A lower bound worked in full for HSO, (3e, 3o)

The model geometry is Cs, with these bond lengths in Å: S–O 1.52; S–H 1.38. Angle: H–S–O 104°. H is the Coulomb Hamiltonian of 3 electrons in the 3 natural orbitals of a ²A″ CASSCF/cc-pVTZ solution, with 11 inner orbitals (9 a′, 2 a″) kept full.

Orbitals (Cs labels; main atomic weights):
1 (a′): σ(S–O); O 2p 61%, S 3p 31%
2 (a″): π*(S–O); O 2p 71%, S 3p 28%
3 (a′): σ*(S–O); S 3p 43%, O 2p 24%, non-valence 14%

With E_pq = Σ_σ a†_pσ a_qσ, and leaving out the constant energy of the nuclei and inner orbitals, H = Σ h_pq E_pq + ½ Σ (pq|rs)(E_pq E_rs − δ_qr E_ps). The integrals below, rounded to whole millihartrees (mEh), define this finite model, whose lower bounds say nothing about the continuum. Those not related to them by permutation symmetry are zero.
h₁₁ = −2091, h₂₂ = −1544, h₃₃ = −1096, h₁₃ = −250
(11|11) = 726, (22|22) = 566, (33|33) = 742, (11|22) = 545, (11|33) = 710, (22|33) = 554
(12|12) = 23, (13|13) = 197, (23|23) = 23
(11|13) = 128, (12|23) = 18, (13|22) = 132, (13|33) = 130

Enclose its lowest doublet energy E by a trial state and a certificate short enough to check.

Energy bounds are rounded outwards (lower ones down, upper ones up), and floors on eigenvalues and the certificate's constant are rounded down. Gaps come from the printed energies.

The determinant Φ with occupations |210⟩ has E₀ = 2h₁₁ + h₂₂ + (11|11) + 2(11|22) − (12|12) = −3933. These orthogonal functions have its spin:
E₃₁²Φ/2, with coupling to Φ (13|13) = 197, lies −2h₁₁ + 2h₃₃ − (11|11) + (33|33) − 2(11|22) + 2(22|33) + (12|12) − (23|23) = 2024 above it
E₃₂E₂₁Φ, with squared norm 2 and coupling to Φ h₁₃ + (11|13) + (12|23) + (13|22) = 28
On Φ and these, H − E₀ has the lower triangle [0; 197, 2024; 28, −24, 1848]. The coefficients 1, −0.1, −0.02 give E ≤ −3933 − 19.6368/1.0108 ≤ −3952.42. Full CI, which is numerically exact, gives E ≤ −3952.672, so the correlation energy E₀ − E is 19.672 mEh.

On 3 electrons, H is a sum over pairs of K = (h + h′)/2 + v, where h and h′ act on the pair's two electrons and v is their repulsion. A doublet has on average 1.5 singlet and 1.5 triplet pairs. Each costs at least K's lowest eigenvalue for its spin (the D condition). The normalized pair 11 has 2×(−2091)/2 + 726 = −1365.0, and 12 has (−2091 − 1544)/2 + 545 ± 23. Here are K's blocks, as rounded lower triangles, each with a floor on its eigenvalues that was proved by exact elimination.
Singlet 11, 13, 22, 33: [−1365.0; 4.2, −686.5; 23.0, 25.5, −978.0; 197.0, 7.1, 23.0, −354.0] ≥ −1402.9
Singlet 12, 23: [−1249.5; 25.0, −743.0] ≥ −1250.8
Triplet 12, 23: [−1295.5; 11.0, −789.0] ≥ −1295.8
Triplet 13: −1080.5
So E ≥ −1.5×1402.9 − 1.5×1295.8 ≥ −4048.1, a gap of 485% of the correlation energy.

Holes give the Q condition. The full shell has the Fock elements F₁₁ = −2091 + 726 + 2×545 − 23 + 2×710 − 197 = 925, F₂₂ = −1544 + 566 + 2×545 − 23 + 2×554 − 23 = 1174, F₃₃ = −1096 + 742 + 2×710 − 197 + 2×554 − 23 = 1954 and F₁₃ = 254, and the energy tr(h + F) = −678. Its 3 holes have −F for h and the same repulsion, and form 1.5 singlet and 1.5 triplet pairs.
Singlet 11, 13, 22, 33: [−199.0; 1.4, −532.5; 23.0, 25.5, −608.0; 197.0, 4.2, 23.0, −1212.0] ≥ −1249.6
Singlet 12, 23: [−481.5; 23.0, −987.0] ≥ −988.1
Triplet 12, 23: [−527.5; 13.0, −1033.0] ≥ −1033.4
Triplet 13: −926.5
So E ≥ −678 − 1.5×1249.6 − 1.5×1033.4 = −4102.5, a gap of 762%.

Subtracting squares first does better. Let γ_pq = ⟨E_pq⟩ and Γ_pq,rs = Σ_στ ⟨a†_pσ a†_qτ a_sτ a_rσ⟩ = Γ_qp,sr = Γ_rs,pq in a real state, so that ⟨H⟩ = Σ h_pq γ_pq + ½ Σ (pr|qs) Γ_pq,rs. ‖B‖² is ⟨B†B⟩ summed over any spin components, P†_pq = a†_p↑a†_q↓ + a†_q↑a†_p↓ (one term if p = q), and σ_pq = a†_p σ a_q with Pauli's matrices.
s₁ = ‖P†₁₃ + 0.01P†₁₁‖² = 2.0001 − 1.0001γ₁₁ − γ₃₃ − 0.02γ₁₃ + 0.00005Γ₁₁,₁₁ + Γ₁₃,₁₃ + Γ₁₃,₃₁ + 0.02Γ₁₁,₁₃
s₂ = ‖σ₁₃ − 0.1σ₃₁ − 0.03σ₂₂‖² = 0.03γ₁₁ + 0.0027γ₂₂ + 3γ₃₃ − 2.02Γ₁₃,₁₃ − 1.01Γ₁₃,₃₁ − 0.0027Γ₂₂,₂₂ + 0.6Γ₁₁,₃₃ + 0.108Γ₁₂,₂₃ + 0.054Γ₁₂,₃₂
s₃ = ‖P†₂₂ + 0.36P†₁₁‖² = 1.1296 − 0.1296γ₁₁ − γ₂₂ + 0.0648Γ₁₁,₁₁ + 0.5Γ₂₂,₂₂ + 0.36Γ₁₁,₂₂

In ⟨H⟩ − 308s₁ − 323.2s₂ − 60s₃, these coefficients change:
constant: −2.0001×308 − 1.1296×60 ≥ −683.81
γ₁₁: −2091 + 1.0001×308 − 0.03×323.2 + 0.1296×60 ≈ −1784.89
γ₂₂: −1544 − 0.0027×323.2 + 60 ≈ −1484.87
γ₃₃: −1096 + 308 − 3×323.2 = −1757.6
γ₁₃: −500 + 0.02×308 = −493.84
Γ₁₁,₁₁: 363 − 0.00005×308 − 0.0648×60 ≈ 359.1
Γ₁₃,₁₃: 710 − 308 + 2.02×323.2 ≈ 1054.86
Γ₁₃,₃₁: 197 − 308 + 1.01×323.2 ≈ 215.43
Γ₂₂,₂₂: 283 + 0.0027×323.2 − 0.5×60 ≈ 253.87
Γ₁₁,₁₃: 256 − 0.02×308 = 249.84
Γ₁₁,₂₂: 23 − 0.36×60 = 1.4
Γ₁₁,₃₃: 197 − 0.6×323.2 = 3.08
Γ₁₂,₂₃: 36 − 0.108×323.2 ≈ 1.09
Γ₁₂,₃₂: 264 − 0.054×323.2 ≈ 246.55
Sharing each, unrounded, among its equal moments gives new integrals, and a new K.
Singlet 11, 13, 22, 33: [−1066.70; 2.06, −500.95; 1.40, 25.46, −977.13; 3.08, 9.25, 23.00, −1015.60] ≥ −1066.89
Singlet 12, 23: [−1066.88; 0.36, −1044.24] ≥ −1066.89
Triplet 12, 23: [−1112.88; 0.73, −1090.24] ≥ −1112.91
Triplet 13: at least −931.82
So E ≥ −683.81 − 1.5×1066.89 − 1.5×1112.91 = −3953.51, a gap of 4.3%, and with the short trial state −3953.51 ≤ E ≤ −3952.42.

What each square buys, with the weights optimized afresh each time:
square | E ≥ with those up to it | E ≥ with all but it
s₁ | −3974.0 | −4015.6
s₂ | −3956.6 | −3971.4
s₃ | −3953.5 | −3956.6

A semidefinite program over all squares of aa, a†a† and a†a (DQG) certifies −3952.873 (a gap of 1.0%, in 0.02 s). Adding T1 and T2′, the sums of two squares of cubic operators whose three-electron terms cancel, gives −3952.673 (exact but for rounding).